How low can the lattice energy of rigid-ion Ca₄P₂O be, over all crystal structures?

Ions are modelled as classical hard spheres with central point charges: Ca²⁺ of radius 1 Å, P³⁻ of radius 2.1 Å and O²⁻ of radius 1.4 Å. Two ions that don't overlap have the energy Z_i Z_j/r, with r in Å, so the unit is e²/(4πε₀ Å), about 14.4 eV. The radii only define a model, which needn't reproduce a real compound. Bound E₀, the infimum of the Ewald energy per formula unit over all periodic arrangements with the composition Ca₄P₂O, at any density and with any cell.

Bounds are rounded outwards (lower ones down, upper ones up), and the separate crystals' energies up. Gaps come from the printed bounds, as does the final percentage saved, which is rounded up.

Onsager spreads each charge over its ion's surface. By Newton's theorem no pair energy changes, and the total with the self-energies Z²/(2R) is a nonnegative field energy. So E₀ ≥ −(16/1 + 18/2.1 + 4/1.4)/2 ≈ −(16 + 8.5714 + 2.8571)/2 ≥ −13.72. Shells of like sign may overlap, since that only lowers their repulsion. So the cations' shells can grow by δ if the anions' shrink by δ. The best δ solves 16/(1 + δ)² = 18/(2.1 − δ)² + 4/(1.4 − δ)², and δ = 0.32 gives E₀ ≥ −(16/1.32 + 18/1.78 + 4/1.08)/2 ≈ −(12.1212 + 10.1124 + 3.7037)/2 ≥ −12.97.

The contact distances are Ca–Ca 2, Ca–P 3.1, Ca–O 2.4, P–P 4.2, P–O 3.5, O–O 2.8, and the radius ratios are 0.48 and 0.71. Each structure type (or its antitype) below has its free parameters tuned within a range and is shrunk until ions touch. Only the nearest shells are listed.
type | P around Ca | O around Ca | touching, to 0.5% | volume (Å³) | E, at most
K₂NiF₄ (c/a = 3.17) | 0.5 at 3.10, 2 at 3.19 | 1.5 at 2.40, 4 at 5.37 | Ca–P, Ca–O, P–P | 176 | −10.901
spinel | 3 at 3.10, 3 at 5.12 | 1 at 2.40, 3 at 4.93 | Ca–P, Ca–O | 214 | −10.471
The first is I4/mmm with a = 4.805 and c/a = 3.167, P at (0, 0, 0.362), O at (0, 0, 0), Ca at (0, 1/2, 0) and (0, 0, 0.158). Separate crystals, Ca₃P₂ (corundum type, −8.073) + CaO (rock salt type, −2.912), give −10.985, which is lower.
The K₂NiF₄ type lies 2.069 above the better smearing bound. No shells overlap in it, so all of that is field energy.

More generally, replace each pair energy by a smooth h_ij(r) that is no larger beyond contact. If the matrix of Fourier transforms ĥ_ij(k) is positive semidefinite, the sum of h over all pairs and self-pairs is a sum of squares over k, so E₀ ≥ −[4h_CaCa(0) + 2h_PP(0) + h_OO(0)]/2. A semidefinite program takes h_ij as a Gaussian-smoothed pair energy plus a polynomial in r² times a Gaussian, and interval arithmetic verifies it. Its dual is the relaxed optimum, a set of neighbour shells (uncertified, and counted only above 0.02 neighbours) that no crystal need have. Gaps are relative to the best lattice energy found.
method | P touching Ca | O touching Ca | h_CaCa(0), h_PP(0), h_OO(0) | lower bound | gap | seconds (per Gaussian width)
ionic radii | – | – | 4.000, 4.286, 2.857 | −13.72 | 25% | –
shifted radii | – | – | 3.030, 5.056, 3.704 | −12.97 | 18% | –
degree 3 | 4.62 | 3 | 2.695, 4.799, 3.617 | −12.00 | 9.2% | 1.2
degree 7 | 4.3 | 2.33 | 2.725, 4.533, 3.323 | −11.645 | 6.0% | 2.8
degree 15 | 4.27 | 2.28 | 2.701, 4.542, 3.335 | −11.612 | 5.7% | 2.8
degree 23 | 4.28 | 2.27 | 2.7001, 4.5423, 3.3345 | −11.610 | 5.7% | 5.7
So −11.610 ≤ E₀ ≤ −10.985.

nearest shells | relaxed optimum | K₂NiF₄ type
Ca around Ca | 10.1 at 3.45, 12.8 at 5.19 | 6 at 3.40, 2 at 4.40
P around Ca | 4.28 at 3.10, 10.8 at 5.62 | 0.5 at 3.10, 2 at 3.19
O around Ca | 2.27 at 2.40, 6.3 at 4.79 | 1.5 at 2.40, 4 at 5.37
P around P | 5.55 at 4.58, 7.45 at 6.13 | 1 at 4.20, 8 at 4.80–4.81
O around P | 4.88 at 3.65, 4.54 at 5.30 | 4 at 3.99, 1 at 5.51
O around O | 2.53 at 2.80, 5.91 at 4.49 | 4 at 4.80, 4 at 6.80
Without the hard cores between like charges, the gap grows by less than a hundredth of itself.

So forming Ca₄P₂O from the separate crystals above can save at most 5.7% of their lattice energy.